Slowest relaxation of exchange of single quanta between equally spaced levels

N particles react by
A + C ⇌ 2B, k = 1 forward, 2 back
A + D ⇌ B + C, k = 1 forward, 1 back
A + E ⇌ B + D, k = 2 forward, 3 back
B + D ⇌ 2C, k = 2 forward, 1 back
B + E ⇌ C + D, k = 4 forward, 3 back
C + E ⇌ 2D, k = 2 forward, 3 back
at rates k·nn′/N, or k·n(n − 1)/N for like reactants. Bound the master equation's least nonzero decay rate Δ, over all compositions, as N → ∞.

All bounds are rounded outwards (lower ones down, upper ones up). The percentage width comes from the printed bounds.

Write dp/dt = −Hp/N. Detailed balance holds at A:B:C:D:E = 1:1:2:2:3, so H is similar to a sum of positive terms hᵢⱼ, one for each pair of particles. It conserves n(B) + 2n(C) + 3n(D) + 4n(E). Two particles: H = [[1,−4], [−1,4]] on AC,BB; H = [[1,−1], [−1,1]] on AD,BC; H = [[2,−3,0], [−2,5,−2], [0,−2,2]] on AE,BD,CC; H = [[4,−3], [−4,3]] on BE,CD; H = [[2,−6], [−2,6]] on CE,DD; and H = 0 on any other pair. So a pair term has norm 8.

Upper bounds. The fractions obey a′ = −ac − ad − 2ae + 2b² + bc + 3bd, b′ = 2ac + ad + 2ae − 4b² − bc − 5bd − 4be + c² + 3cd, c′ = −ac + ad + 2b² − bc + 4bd + 4be − 2c² − 3cd − 2ce + 3d², d′ = −ad + 2ae + bc − 5bd + 4be + c² − 3cd + 4ce − 6d², e′ = −2ae + 3bd − 4be + 3cd − 2ce + 3d². Near an equilibrium, linear observables are eigenfunctions up to an error of order 1/√N, so each nonzero eigenvalue x of the linearized dynamics is at least Δ. Among the species present, its matrix is minus the Jacobian. For absent species it is instead minus the rate matrix of one such particle in that background, which counts as lost when a reaction leaves two of them. A search for equilibria with low x gave these examples. By composition A:B:C:D:E,
1:0:0:0:0 has [[0,0,0,0,0], [0,0,0,0,0], [0,0,1,0,0], [0,0,0,1,0], [0,0,0,0,2]], x²(x − 1)²(x − 2) = 0, so Δ ≤ 1.
0:0:0:0:1 has [[2,0,0,0,0], [0,4,0,0,0], [0,0,2,0,0], [0,0,0,0,0], [0,0,0,0,0]], x²(x − 2)²(x − 4) = 0, so Δ ≤ 2.
432:72:24:4:1 has [[30,−324,360,216,864], [−54,624,−852,−144,−576], [20,−284,614,−672,−240], [2,−8,−112,912,−1248], [2,−8,−10,−312,1200]]/533, so Δ ≤ 0.9919.
1:1:2:2:3 has [[10,−12,0,−2,2], [−12,32,−11,−2,2], [0,−22,22,−11,0], [−4,−4,−11,36,−14], [6,6,0,−21,10]]/9, x²(9x − 44)(81x² − 594x + 803) = 0, so Δ ≤ (33 − √286)/9 ≤ 1.788.
1:2:8:16:48 has [[120,−64,−1,−5,2], [−128,296,−64,−15,6], [−8,−256,179,−81,8], [−80,−120,−162,227,−42], [96,144,48,−126,26]]/75, x²(140625x³ − 1590000x² + 5494575x − 5440102) = 0, so Δ ≤ 1.703.

Lower bounds. H² sums products of pair terms that coincide (≥ 0), share one particle (T) or are disjoint (R ≥ 0). If T + tR ≥ κH for n particles and some fixed t, averaging over the n-subsets of N particles gives T + tR(n − 3)/(N − 3) ≥ κH(N − 2)/(n − 2). For large N the left side is at most H², so Δ ≥ κ/(n − 2). For n = 3, κ is the least generalized eigenvalue away from the zero mode. On the classes of connected states on which H acts:
AAC,ABB: H = [[2,−4], [−2,4]], T = [[2,−4], [−2,4]], κ = 1
AAD,ABC,BBB: H = [[2,−1,0], [−2,2,−12], [0,−1,12]], T = [[2,−2,12], [−4,11,−108], [2,−9,96]], κ² − 9κ + 7 = 0, κ = (9 − √53)/2
AAE,ABD,ACC,BBC: H = [[4,−3,0,0], [−4,6,−2,−2], [0,−2,4,−4], [0,−1,−2,6]], T = [[8,−9,0,6], [−12,17,−2,−12], [0,−2,10,−16], [4,−6,−8,22]], 4κ³ − 29κ² + 59κ − 31 = 0, κ = 0.8156
ABE,ACD,BBD,BCC: H = [[6,−3,−6,0], [−4,5,−4,−2], [−2,−1,14,−2], [0,−1,−4,4]], T = [[22,−6,−66,12], [−8,15,−24,−6], [−22,−6,130,−20], [8,−3,−40,14]], 15κ³ − 210κ² + 721κ − 672 = 0, κ = 1.568
ACE,ADD,BBE,BCD,CCC: H = [[5,−6,−4,−3,0], [−2,8,0,−1,0], [−1,0,12,−3,0], [−2,−2,−8,9,−6], [0,0,0,−2,6]], T = [[16,−24,−24,−3,0], [−8,26,16,−9,6], [−6,12,96,−39,18], [−2,−18,−104,67,−48], [0,4,16,−16,24]], 19κ⁴ − 347κ³ + 2024κ² − 4764κ + 3900 = 0, κ = 1.983
ADE,BCE,BDD,CCD: H = [[3,−1,−6,0], [−1,7,−6,−6], [−2,−2,16,−2], [0,−4,−4,8]], T = [[10,4,−66,12], [4,40,−60,−36], [−22,−20,170,−22], [8,−24,−44,46]], 22κ³ − 374κ² + 1557κ − 720 = 0, κ = 0.5271
AEE,BDE,CCE,CDD: H = [[4,−3,0,0], [−4,9,−2,−6], [0,−2,6,−6], [0,−4,−4,12]], T = [[8,−18,0,18], [−24,58,8,−72], [0,8,24,−48], [16,−48,−32,102]], 4κ³ − 51κ² + 126κ − 8 = 0, κ = 0.06520
BEE,CDE,DDD: H = [[8,−3,0], [−8,5,−18], [0,−2,18]], T = [[32,−18,54], [−48,48,−270], [16,−30,216]], κ² − 16κ + 42 = 0, κ = 8 − √22
CEE,DDE: H = [[4,−6], [−4,6]], T = [[8,−12], [−8,12]], κ = 2
So Δ ≥ 0.0652.
For n = 4, t = 1, κ is the least generalized eigenvalue away from the zero mode. On the worst classes of connected states on which H acts:
AAAE,AABD,AACC,ABBC,BBBB: H = [[6,−3,0,0,0], [−6,7,−2,−2,0], [0,−2,6,−4,0], [0,−2,−4,7,−24], [0,0,0,−1,24]], T + R = [[24,−18,0,6,0], [−36,36,−4,−16,48], [0,−4,28,−28,96], [12,−16,−28,64,−624], [0,2,4,−26,480]], 5κ⁴ − 162κ³ + 1440κ² − 4624κ + 4400 = 0, κ = 1.650
ADEE,BCEE,BDDE,CCDE,CDDD: H = [[5,−1,−6,0,0], [−1,13,−6,−6,0], [−4,−4,20,−2,−9], [0,−8,−4,12,−18], [0,0,−4,−4,27]], T + R = [[28,8,−102,12,54], [8,152,−120,−96,162], [−68,−80,346,10,−324], [16,−128,20,190,−522], [16,48,−144,−116,630]], 134κ⁴ − 6914κ³ + 113277κ² − 652550κ + 766192 = 0, κ = 1.555
AEEE,BDEE,CCEE,CDDE,DDDD: H = [[6,−3,0,0,0], [−6,13,−2,−6,0], [0,−2,10,−6,0], [0,−8,−8,14,−36], [0,0,0,−2,36]], T + R = [[24,−36,0,18,0], [−72,148,16,−108,216], [0,16,80,−84,216], [48,−144,−112,258,−1512], [0,16,16,−84,1080]], 6κ⁴ − 313κ³ + 4586κ² − 21544κ + 19968 = 0, κ = 1.216
So Δ ≥ 0.608.

Lower bounds on Δ as n grows. Knabe's version uses only the n-particle gap ε and the pair term's norm, and the other columns are κ/(n − 2):
n | largest matrix | gap ε of H ≥ | Knabe (ε − 8)/(n − 2) | t = 0 | t = 1 | t = 100 | seconds
3 | 5 | 2.837 | none | 0.0652 | 0.0652 | 0.0652 | 0.07
4 | 8 | 3.69 | none | 0.541 | 0.608 | 0.698 | 0.1
5 | 12 | 4.553 | none | 0.661 | 0.831 | 0.835 | 0.1
7 | 24 | 6.298 | none | 0.837 | 0.841 | 0.843 | 0.2
10 | 55 | 8.943 | 0.117 | 0.846 | 0.850 | 0.852 | 0.5
15 | 150 | 13.39 | 0.414 | 0.856 | 0.860 | 0.861 | 2

So 0.861 ≤ Δ ≤ 0.9919, a width of 13% of the upper bound. A worst state (uncertified) at n = 15, t = 100 has mean composition 87:7:<1:4:2%, against 81:14:5:1:<1% (100% in all before rounding) for the best equilibrium above.